The low levels of Li₄H₂¹³⁺ as a piece of the face-centred cubic lattice

Nuclei 1–6, of charges 1, 3, 3, 3, 3, 1, are fixed at (0,0,0), (0,1,1), (1,0,1), (1,2,1), (2,1,1) and (2,2,2), in units of 0.6/√2. An electron in ℝ³, at distances r₁, …, r₆ from them, has H = −½Δ − 1/r₁ − 3/r₂ − 3/r₃ − 3/r₄ − 3/r₅ − 1/r₆ in atomic units. Which levels lie below −11.045, and in what order?

Bounds are rounded outwards (lower ones down, upper ones up). Gaps come from the printed bounds.

The point group C₂h makes the sites within {1,6} and {2–5} equivalent. Its 4 symmetry sectors are named here by a function that belongs to each, about the centroid, (s) being the invariant one. The second level of (s) is called 2(s). One s orbital on each of the 6 sites spans 2×(s), 2×(z), (x−y) and (x²−y²), and the 18 p orbitals span 5×(s), 5×(z), 4×(x−y) and 4×(x²−y²).

The table gives the distances Rᵢⱼ and, from their unrounded values, the potential of the other charges Zⱼ and ⟨H⟩ (rounded up) in each nucleus's own 1s orbital.
site | to 1 | to 2 | to 3 | to 4 | to 5 | to 6 | Σ Zⱼ/Rᵢⱼ | 1s energy
1 | 0 | 0.6 | 0.6 | 1.04 | 1.04 | 1.47 | 16.5 | −10.5
2 | 0.6 | 0 | 0.6 | 0.6 | 0.849 | 1.04 | 16.2 | −19.6

By Birman–Schwinger, the levels below −(4.7)²/2 are as many as the eigenvalues above 4.7 of Σ ZᵢPᵢₙ/n, where Zᵢ is site i's charge and Pᵢₙ projects on its shell n of Sturmians (hydrogen orbitals with exponent 4.7) in the inner product of −½Δ + 11.045. Past shell N, replacing 1/n by 0 can only lower that count, and by 1/(N+1) only raise it. The larger count is finite once 14/(N+1) < 4.7, from N = 2 on. Interval arithmetic gives these numbers of levels in each sector, and of states in all:
N | (s) | (z) | (x−y) | (x²−y²) | states | time
2 | 1–8 | 0–8 | 0–6 | 0–5 | 1–27 | 20 ms
3 | 1–3 | 2 | 1 | 0–1 | 4–7 | 30 ms
4 | 1–2 | 2 | 1 | 0–1 | 4–6 | 40 ms
6 | 2 | 2 | 1 | 1 | 6 | 0.1 s
So exactly 6 states, not counting spin, lie below −11.045.

Moving the exponent from 4.7 until a count changes encloses each level E.
level | N=4 (0.2 s) | N=8 (0.6 s) | N=12 (6.9 s) | functions | last gap/(−E)
1(s) | [−23.75, −22.94] | [−23.538, −23.442] | [−23.515, −23.483] | 1014 | 0.1%
2(s) | [−11.7, −10.3] | [−11.467, −11.424] | [−11.4584, −11.4497] | 1014 | 0.08%
1(z) | [−18.6, −16.8] | [−18.14, −17.99] | [−18.103, −18.052] | 1014 | 0.3%
2(z) | [−13.86, −13.23] | [−13.771, −13.749] | [−13.7663, −13.7619] | 1014 | 0.03%
1(x−y) | [−18.1, −16.4] | [−17.65, −17.48] | [−17.605, −17.550] | 936 | 0.3%
1(x²−y²) | [−13.5, −9.8] | [−12.53, −12.23] | [−12.455, −12.366] | 936 | 0.7%
Of 13 pairs of levels in different sectors, these columns order 10, 13 and 13. N = 12 proves 1(s) < 1(z) < 1(x−y) < 2(z) < 1(x²−y²) < 2(s).

The first excitation, to 1(z), costs between 5.38 and 5.47.

With all lengths times 2, N = 12 gives 1(s) in [−13.918, −13.836], 1(z) in [−12.57, −12.42], 1(x−y) in [−12.47, −12.31], 2(z) in [−9.1048, −9.0972], 1(x²−y²) in [−11.30, −11.06] and 2(s) in [−8.490, −8.453]. So on the way 2(z) crosses 1(x²−y²).